Weighted clusters for the transverse-field Ising ferromagnet on a six-coordinated tetragonal net, J = (−1, −1, −1), h = 4

Spins 1/2 with Pauli matrices X, Y, Z sit on an infinite six-coordinated tetragonal net. Its 3D cell has four sites (A1 to A4), and A4(0,0,1) is A4 shifted by (0,0,1) cells. Each cell's twelve bonds form three symmetry classes:
class 1, J₁ = −1: A1–A4, A1–A4(0,0,1), A2–A3, A2–A3(0,0,1) (making chains)
class 2, J₂ = −1: A1–A1(1,0,0), A2–A2(0,1,0), A3–A3(0,1,0), A4–A4(1,0,0) (making chains)
class 3, J₃ = −1: A1–A2, A1–A3(0,−1,0), A2–A4(1,0,1), A3–A4(1,1,0) (making chains)
H = Σ J ZᵢZⱼ − h Σ Xᵢ counts each bond once, with h = 4. Bound the ground-state energy per site, e.

Bounds are rounded outwards (lower ones down, upper ones up). Unless stated otherwise, gaps and percentages come from the printed numbers.

Let z₁, z₂, z₃ be the means of ⟨ZZ⟩ over each class and x that of ⟨X⟩ over the sites. Then e = −z₁ − z₂ − z₃ − 4x. A site's X term anticommutes with its half of its bonds, of norm 3. Their squares add, so e ≥ −√(4² + 3²) ≥ −5.0000.

Any state bounds e from above. These repeat a unit along the given cell vectors, perhaps with commuting or disjoint gates on top, so that interval arithmetic can evaluate them on the infinite lattice.
optimized unit | repeated by | e ≤
four unentangled spins | (1,0,0) (0,1,0) (0,0,1) | −4.3333
four spins with 12 commuting gates exp(−iθSᶻSᶻ), one a bond, in local axes | (1,0,0) (0,1,0) (0,0,1) | −4.3634
one 16-site cluster | (2,0,0) (1,1,−1) (0,2,0) | −4.3501
one 16-site cluster joined by four 4-site gates | (2,0,0) (1,1,−1) (0,2,0) | −4.3593

For Anderson's cluster bound, spread one cell's total couplings, −4 for z₁, −4 for z₂, −4 for z₃ and −16 for x, over the matching terms in a cluster, to make an operator W. Averaged over its symmetry copies, ⟨W⟩ = 4e in the ground state, so e ≥ λ/4 for its lowest eigenvalue λ. The weights can be tuned, and other terms added with weights that cancel over equivalent places, since neither changes that average. These are five of 37 clusters tried with tuned weights, each the best trade-off of bound and simplicity in its size range, except IV, picked as a weaker contrast:
I, A1 with three of its six neighbours and two further sites: A1, A1(−1,0,0), A2, A3(0,−1,0), A3, A2(0,−1,0)
II, A1 with five of its six neighbours and two further sites: A1, A1(−1,0,0), A2, A3(0,−1,0), A4, A4(0,0,1), A3, A2(0,−1,0)
III, A1 with its six neighbours and four further sites: A1, A1(−1,0,0), A1(1,0,0), A2, A3(0,−1,0), A4, A4(0,0,1), A4(1,0,0), A4(1,0,1), A3, A2(0,−1,0)
IV, a class-2 bond with seven of its ten neighbours and two further sites: A1, A1(1,0,0), A1(2,0,0), A2, A3(0,−1,0), A4(1,0,0), A4(1,0,1), A4, A4(0,0,1), A4(2,0,0), A4(2,0,1)
V, A1 with its six neighbours and six further sites: A1, A1(−1,0,0), A1(1,0,0), A2, A3(0,−1,0), A4, A4(0,0,1), A4(1,0,0), A4(1,0,1), A3, A2(0,−1,0), A4(−1,0,0), A4(−1,0,1)

The table has certified lower bounds on e, with the number of free weights in brackets. The gap is from a row's best bound to the best trial state's energy, relative to that energy's magnitude, 4.3634.
cluster | sites | bonds by class | equal weights | tuned weights | added pair terms | added three-site terms | gap | seconds
I | 6 | 2+3+2 | −4.6371 | −4.5355 (4) | −4.5338 (6) | none free | 3.9% | 0.2
II | 8 | 4+3+2 | −4.7055 | −4.4704 (6) | −4.4648 (16) | −4.4647 (37) | 2.3% | 1
III | 11 | 6+6+4 | −4.5756 | −4.4217 (12) | −4.4103 (51) | not run | 1.1% | 11
IV | 11 | 6+6+4 | −4.5367 | −4.4375 (12) | −4.4259 (48) | not run | 1.4% | 6
V | 13 | 8+8+4 | −4.5719 | −4.4115 (15) | −4.3967 (70) | not run | 0.76% | 65
On V, tuned weights close 77% of the gap from −4.5719 and added pair terms 7.1%.

Number the sites of III from 1 to 11. Each row's terms share its weight evenly.
for | terms | equal weight | mean in a ground state of that W | tuned weight
z₁ | 1–6, 1–7 | −4/3 | 0.469 | −2.9
z₁ | 3–8, 3–9 | −4/3 | 0.488 | −0.5
z₁ | 4–10, 5–11 | −4/3 | 0.462 | −0.6
z₂ | 1–2 | −2/3 | 0.326 | −1.4
z₂ | 1–3 | −2/3 | 0.562 | −1.7
z₂ | 4–11, 5–10 | −4/3 | 0.462 | −0.6
z₂ | 6–8, 7–9 | −4/3 | 0.430 | −0.3
z₃ | 1–4, 1–5 | −2 | 0.658 | −3.5
z₃ | 4–9, 5–8 | −2 | 0.571 | −0.5
x | 1 | −16/11 | 0.554 | −7.1
x | 2 | −16/11 | 0.940 | −0.8
x | 3 | −16/11 | 0.757 | −1.4
x | 4, 5 | −32/11 | 0.634 | −3.4
x | 6, 7 | −32/11 | 0.846 | −1.9
x | 8, 9 | −32/11 | 0.737 | −0.8
x | 10, 11 | −32/11 | 0.841 | −0.6
Equal weights let x be 0.554 on site 1 but 0.940 on the equivalent site 2. Tuning gives these two terms the weights −7.1 and −0.80, and both means become 0.765 in a mixture of the tuned W's lowest states. With these rounded weights, interval Cholesky factorization proves W ≥ −17.6881, so e ≥ −4.4221. The table's −4.4217 comes from a separate certificate, with the weights tuned to seven decimals.

That optimum still tells apart operators that the lattice makes equivalent. Added terms equalize the sets (a), (b) and (c) in turn, each the best of up to four tried, using eight of the 39 further free weights.
set | added terms | mean just before its turn | weight
(a) | Z₁Z₁₀, Z₁Z₁₁ | 0.393 | −2
(a) | Z₃Z₄, Z₃Z₅ | 0.423 | 0.8
(a) | Z₄Z₇, Z₅Z₆ | 0.430 | 0.6
(a) | Z₈Z₁₀, Z₉Z₁₁ | 0.445 | 0.6
(b) | Z₁Z₈, Z₁Z₉ | 0.402 | −0.6
(b) | Z₂Z₆, Z₂Z₇ | 0.449 | 0.4
(b) | Z₄Z₅ | 0.439 | 0.2
(c) | Y₁Y₁₀, Y₁Y₁₁ | −0.027 | −0.7
(c) | Y₃Y₄, Y₃Y₅ | −0.018 | 0.3
(c) | Y₄Y₇, Y₅Y₆ | −0.019 | 0.2
(c) | Y₈Y₁₀, Y₉Y₁₁ | −0.013 | 0.2
The 16 earlier weights are now −3.8, −0.2, 0, −1.8, −1.9, −0.1, −0.2, −3.8, −0.2, −10.4, −0.8, −0.8, −1.3, −1.7, −0.2, −0.8. With this rounding, W ≥ −17.6527, so e ≥ −4.4132, a gain of 0.0089. With unrounded weights, the three steps bring 48%, 42% and 11% of the gain (101% in all, owing to rounding). The table's −4.4103 comes from a separate certificate, with all 51 free weights tuned to seven decimals.

The best lower bound is the table's entry for V with added pair terms, whose certificate isn't printed. So −4.3967 ≤ e ≤ −4.3634, which is 0.0301 to 0.0634 below the unentangled state's −4.3333. Quantum Monte Carlo on 1536 sites at temperature 1/10 gives an uncertified −4.3675 ± 0.0008, 88% of the way from the lower bound to the upper.
uncertified mean | optimum of cluster V | best trial state | difference × coefficient in e
z₁ | 0.4671 | 0.5248 | −0.0577
z₂ | 0.4652 | 0.5248 | −0.0596
z₃ | 0.4660 | 0.5248 | −0.0588
x | 0.7496 | 0.6973 | 0.2092
The last column adds up to 0.0331, which differs from cluster V's gap of 0.0333 as its optimum's means are only approximate.

Retuning cluster III, without added terms, at other values of h gives these bounds, beside its uncertified means:
h | e ≥ | z₁ | z₂ | z₃ | x
1 | −3.0836 | 0.97 | 0.97 | 0.97 | 0.17
2 | −3.3367 | 0.89 | 0.89 | 0.89 | 0.34
3 | −3.7709 | 0.72 | 0.72 | 0.72 | 0.53
5 | −5.2651 | 0.26 | 0.26 | 0.25 | 0.90
6 | −6.1928 | 0.17 | 0.17 | 0.16 | 0.95
8 | −8.1260 | 0.10 | 0.10 | 0.10 | 0.98
Used as a trial state at another h, the original ground state has energy e + (−x)(h − 4), which can't be below that row's bound. Since e ≤ −4.3634, h = 5 gives x ≤ (−5.2651 + 4.3634)/(−1) ≤ 0.902 and h = 3 gives x ≥ (−3.7709 + 4.3634)/1 ≥ 0.592.